The saturation field of the spin-½ Heisenberg dimerized J₁–J₂ chain

Each cell n ∈ ℤ has spins aₙ and bₙ of length ½ (ħ = 1), and

H = H₀ − h Sᶻ_total, with H₀ = Σₙ [aₙ·bₙ + 0.5 bₙ·aₙ₊₁ + 0.25 (aₙ·aₙ₊₁ + bₙ·bₙ₊₁)].

Bracket h_sat, the least h at which the polarized state is a ground state.

Upper bounds are rounded up.

The polarized state has ⟨H₀⟩ = 1/4 + 0.5 × 1/4 + 2 × 0.25 × 1/4 = 0.5 per cell. A magnon (one spin lowered by a step) of momentum k costs an eigenvalue of h + T, where the Hermitian matrix T has

T_aa = −1 + 0.25 cos k, T_bb = −1 + 0.25 cos k, T_ab = 0.5 + 0.25 e^(−ik).

With u = cos k, det(h + T) = h² + 0.5uh − 2h + 0.0625u² − 0.75u + 0.6875. This is h(h − 1.5) at k = 0 and (h − 1)(h − 1.5) at k = π. Over all k, the largest root in h occurs at cos k = −1/4. Below it a magnon lowers the energy, so h_sat ≥ h₁ = 1.5625, where det(h + T) = 0.0625(u + 0.25)².

For each spin let ν = ½ − Sᶻ and β = S⁺. Then, summing the quadratic form over sites, H = const + β†(h + T)β + V, with

V = Σₙ [ν(aₙ)ν(bₙ) + 0.5 ν(bₙ)ν(aₙ₊₁) + 0.25 [ν(aₙ)ν(aₙ₊₁) + ν(bₙ)ν(bₙ₊₁)]].

Every part is nonnegative at h₁, so h_sat = h₁ exactly.

For comparison, H is the sum of the translates of

K = (1/2) (a₁·b₁ + a₂·b₂ + b₁·a₂) + (1/4) (a₁·a₂ + b₁·b₂) − h[(1/2) (aᶻ₁ + aᶻ₂ + bᶻ₁ + bᶻ₂)],

whose polarized state lies below all its states with 1, 2, 3 and 4 magnons beyond h ≈ 1.80902, 1.250, 0.603 and 0.000, so h_sat ≤ 1.810. Adding to K the best terms that cancel between translates gives 1.56251.

With coupling g on aₙ·aₙ₊₁ + bₙ·bₙ₊₁, the cluster a₁…b₃ confirms each h₁ as h_sat to 0.00001:

g | h₁ | reached at
−0.25 | 1.5 | k = 0
0.125 | 1.5 | k = 0
0.375 | 169/96 ≈ 1.7604 | cos k = −29/36
0.5 | 2 | k = π
0.75 | 2.5 | k = π
1 | 3 | k = π